Making a bootstrap see the offset charge of two capacitively coupled Josephson junctions

Superconducting islands 1 and 2 and the ground, 0, are joined by the junctions 1–0 (area 2) and 2–0. A junction of the default area, 1, has capacitance C and Josephson energy 0.5, in units of e²/2C. A further capacitance 2C joins 1–2. H = 4(n − g)ᵀc⁻¹(n − g) + V, where c is the capacitance matrix in units of C, nⱼ = −i ∂/∂φⱼ counts Cooper pairs, with no cut-off, the offset charges are g = (0.5, 0.25), and
  V = −cos φ₁ − 0.5 cos φ₂.
Bound the ground energy E₀.

Bounds, including those on the charging energy, ε and the shift, are rounded outwards (lower ones down, upper ones up). Gaps and percentages come from the printed numbers.

Here c = [4, −2; −2, 3], so the charging energy at g = 0 is 1.5n₁² + 2n₁n₂ + 2n₂². With the offsets it is 1.5n₁² + 2n₁n₂ + 2n₂² − 2n₁ − 2n₂ + 0.75. With uⱼ = exp(iφⱼ), n − g has the same commutators as n, so squares alone can't prove more than the ground energy at g = 0. But charges are integers, which makes each of these products P nonnegative:
  n₁(n₁ − 1), n₂(n₂ − 1), (n₁ + n₂)(n₁ + n₂ − 1), (n₁ − n₂)(n₁ − n₂ − 1)

Subtracting
  0.4n₁(n₁ − 1) + 0.3n₂(n₂ − 1)
leaves the charging energy 1.1n₁² + 2n₁n₂ + 1.7n₂² − 1.6n₁ − 1.7n₂ + 0.75, which is at least 0.1491 for all real n. Its offset can only raise the energy, so E₀ ≥ 0.1491 + min ε, where ε is the local energy of any exp F under 1.1n₁² + 2n₁n₂ + 1.7n₂² + V. Take
  F = 0.5 cos φ₁ + 0.2 cos φ₂
  ∂₁F = −0.5 sin φ₁
  ∂₂F = −0.2 sin φ₂
  ε = −0.1715 − 0.45 cos φ₁ − 0.16 cos φ₂ + 0.1375 cos 2φ₁ + 0.1 cos(φ₁ + φ₂) − 0.1 cos(φ₁ − φ₂) + 0.034 cos 2φ₂
A sum of squares proves ε ≥ −0.72, so E₀ ≥ −0.5709. With more harmonics,
  F = 0.66 cos φ₁ + 0.23 cos φ₂ − 0.03 cos 2φ₁ − 0.01 cos(φ₁ + φ₂) + 0.16 cos(φ₁ − φ₂) − 0.01 cos 2φ₂
  ε = −0.297345 − 0.24999 cos φ₁ − 0.09788 cos φ₂ + 0.10854 cos 2φ₁ + 0.107 cos(φ₁ + φ₂) − 0.0256 cos(φ₁ − φ₂) − 0.023995 cos 2φ₂ − 0.04356 cos 3φ₁ − 0.02766 cos(2φ₁ + φ₂) + 0.02436 cos(2φ₁ − φ₂) − 0.01941 cos(φ₁ + 2φ₂) + 0.03896 cos(φ₁ − 2φ₂) − 0.00782 cos 3φ₂ + 0.00198 cos 4φ₁ + 0.00126 cos(3φ₁ + φ₂) − 0.00096 cos(3φ₁ − φ₂) + 0.00144 cos(2φ₁ + 2φ₂) + 0.00904 cos(2φ₁ − 2φ₂) + 0.00054 cos(φ₁ + 3φ₂) − 0.00224 cos(φ₁ − 3φ₂) + 0.00034 cos 4φ₂
Now ε ≥ −0.55, so E₀ ≥ −0.4009. On the charge states (0, 0), (0, 1), (1, 0), (1, 1), (2, 0),
  H = [0.75, −0.25, −0.5, 0, 0; −0.25, 0.75, 0, −0.5, 0; −0.5, 0, 0.25, −0.25, −0.5; 0, −0.5, −0.25, 2.25, 0; 0, 0, −0.5, 0, 2.75],
and the vector (0.61, 0.25, 1, 0.15, 0.17) gives E₀ ≤ −0.176.

Level L imposes ⟨O†O⟩ ≥ 0 on products of up to L of V's exponentials, or up to L − 1 and one charge, and ⟨O†PO⟩ ≥ 0 on products of up to L − 1. The duals are checked exactly. The gap is the distance to the best upper bound, relative to the shift E₀(g) − E₀(0) ≈ 0.129.

L | free moments | lower bound without P | with P | gap | seconds
1 | 15 | −0.52 | −0.46 | 1.8 | 0.03
2 | 67 | −0.366 | −0.241 | 0.12 | 0.2
3 | 167 | −0.35444 | −0.22581 | 0.0060 | 4
4 | 315 | −0.353607 | −0.225092 | 4.5×10⁻⁴ | 34

A trial state with all |nⱼ| ≤ 15 gives E₀ ≤ −0.225034. At g = 0, the last bound without P and a similar trial state put E₀(0) in [−0.353607, −0.353549], so the shift lies in [0.128457, 0.128573]. At level 2 the heaviest term with P is about 0.41 O†PO, with P = n₂(n₂ − 1) and O ≈ 1 − 0.1u₁ − 0.1u₂ − 0.1u₂⁻¹ + 0.4u₁⁻¹, rounded to tenths and without any smaller terms.

kept at level 3 (selected cases) | lower bound | part of the full gain
no P | −0.3545 | 0%
only ⟨P⟩ ≥ 0 | −0.2960 | 45.5%
⟨O†PO⟩ with up to one exponential | −0.2348 | 93.1%
only single islands' P | −0.2324 | 94.9%
only P = n₁(n₁ − 1) | −0.2870 | 52.5%
only P = n₂(n₂ − 1) | −0.2842 | 54.7%
only P = (n₁ + n₂)(n₁ + n₂ − 1) | −0.3190 | 27.6%
everything | −0.2259 | 100%

The last optimum without P has ⟨n⟩ = g, and its least ⟨P⟩ is ⟨n₂(n₂ − 1)⟩ = −0.15, which no integer charge allows.

As the first offset varies, with the products P shifted to follow it:

g₁ | E₀, from level 3 and a trial state
0 | [−0.2701, −0.2685]
0.2 | [−0.22490, −0.22423]
0.4 | [−0.20991, −0.20923]
0.6 | [−0.2497, −0.2484]
0.8 | [−0.2829, −0.2816]